Is Seidl's plan optimal for four particles with a Lorentzian repulsion?

On a continuous line, the unit cells from x = 0 to 8 have constant densities ρ = A 0.2, B 0.3, C 0.5, D 0.8, E 0.7, F 0.7, G 0.5, H 0.3. Pairs at distance d repel with w = 9/(d² + 9). V is the least mean repulsion of any plan, a joint distribution of the 4 positions with density ρ.

Bounds on V are rounded outwards (lower ones down, upper ones up), and percentages come from the printed numbers. Numbers after “at least” are rounded down, and those after “within” up, as is the constant κ.

With ∫xρ = 17.1 and ∫x²ρ ≈ 87.33, the mean d² of a pair is at most (2/3)(87.33 − 292.41/4) ≈ 9.49, which would need a fixed centre of mass. As w is falling and convex in d², V ≥ 2.920.

The running totals of ρ are 0.2, 0.5, 1, 1.8, 2.5, 3.2, 3.7, 4. Seidl's plan puts particles where they reach t, t + 1, t + 2 and t + 3, for t uniform in (0, 1), moving linearly through
t | positions | repulsion, at the unrounded positions
0 | 0, 3, 4.29, 5.71 | 3.255
0.2 | 1, 3.25, 4.57, 6 | 3.514
0.5 | 2, 3.63, 5, 6.6 | 3.681
0.7 | 2.4, 3.88, 5.29, 7 | 3.676
0.8 | 2.6, 4, 5.43, 7.33 | 3.613
1 | 3, 4.29, 5.71, 8 | 3.502
Integrating over t gives V ≤ 3.56550. The plan would be optimal if w were convex in d, but w is concave below d ≈ 1.73. The tangent at d = 3 stays under w down to 0, and using it on that stretch makes w convex and gives V ≥ 3.43129. The two differ because neighbours come within 1.29.

A plan on cell centres becomes a continuous one, with the same distances, when all particles slide together across their cells. This one gives V ≤ 3.587:
probability | cells | d | repulsion, rounded
0.2 | ADEG | 3, 4, 6, 1, 3, 2 | 0.5000 + 0.3600 + 0.2000 + 0.9000 + 0.5000 + 0.6923 = 3.1523
0.1 | BDEG | 2, 3, 5, 1, 3, 2 | 0.6923 + 0.5000 + 0.2647 + 0.9000 + 0.5000 + 0.6923 = 3.5493
0.2 | BDFF | 2, 4, 4, 2, 2, 0 | 0.6923 + 0.3600 + 0.3600 + 0.6923 + 0.6923 + 1.0000 = 3.7969
0.2 | CDFG | 1, 3, 4, 2, 3, 1 | 0.9000 + 0.5000 + 0.3600 + 0.6923 + 0.5000 + 0.9000 = 3.8523
0.1 | CDFH | 1, 3, 5, 2, 4, 2 | 0.9000 + 0.5000 + 0.2647 + 0.6923 + 0.3600 + 0.6923 = 3.4093
0.2 | CEEH | 2, 2, 5, 0, 3, 3 | 0.6923 + 0.6923 + 0.2647 + 1.0000 + 0.5000 + 0.5000 = 3.6493

For a lower bound, take any plan and round each coordinate up or down at random, independently and without bias, to a mesh of spacing h. That adds a variance of h²/6 on average, so if w″ ≤ κ the repulsion rises by at most κh²/6 for each pair, or κh² in all. Here w″ peaks at d² = 9, and κ = 0.0556 suffices. Whatever the plan, each cell's weight goes equally to its ends, giving node occupations m. So for any potential u on the nodes, the rounded plan costs at least the mesh bound, Σmu + min(repulsion − Σu), minimized over all their configurations. For h = 1, with an optimal u rounded:
x = 0, 1, 2, 3, 4, 5, 6, 7, 8: m = 0.1, 0.25, 0.4, 0.65, 0.75, 0.7, 0.6, 0.4, 0.15; u = 0, 0.352, 0.749, 1.189, 1.382, 1.334, 1.088, 0.638, 0.241
Rounded down, Σmu is 4.0749 and the minimum is −0.5547, with particles at 1, 4, 4 and 6.

Finer meshes, with upper bounds from sliding plans across cells of side h (the best of which stands for V in gap/V), give
h | nodes | mesh bound | κh², rounded up | V ≥ | V ≤ | gap/V | time
1 | 9 | 3.520 | 0.056 | 3.464 | 3.587 | 3.5% | 0.03 s
1/2 | 17 | 3.5439 | 0.0139 | 3.5300 | 3.5597 | 0.84% | 0.03 s
1/4 | 33 | 3.5488 | 0.0035 | 3.5453 | 3.5532 | 0.22% | 0.09 s
1/8 | 65 | 3.55010 | 0.00087 | 3.54923 | 3.55123 | 0.056% | 0.9 s
1/16 | 129 | 3.55050 | 0.00022 | 3.55028 | 3.55079 | 0.014% | 10 s

In the finest mesh plan, particles can coincide, and the centre of mass has variance 0.16, against 0.31 in Seidl's. A particle's mean distance to its nearest neighbour, by its cell, is (uncertified)
cell | A | B | C | D | E | F | G | H
Seidl's plan | 2.62 | 1.94 | 1.44 | 1.36 | 1.33 | 1.42 | 1.57 | 2.00
mesh plan | 2.87 | 2.36 | 1.09 | 1.10 | 0.78 | 0.77 | 1.85 | 2.29

The best of these bounds are 3.55028 ≤ V ≤ 3.55079, so Seidl's plan is too high by at least 0.41%. Changing the range in w = s/(d² + s), and taking the better of the mesh h = 1/8 and the bounds from Seidl's plan:
s | V ≥ | V ≤ | Seidl's plan | which is
1 | 1.1040 | 1.1041 | 1.1041 | optimal, as the tangent at d = 1 leaves w unchanged at all its distances
4 | 2.5663 | 2.5681 | 2.5681 | within 0.071%, but not proved optimal
25 | 4.6197 | 4.6210 | 4.6612 | too high by at least 0.86%
81 | 5.4246 | 5.4253 | 5.4588 | too high by at least 0.61%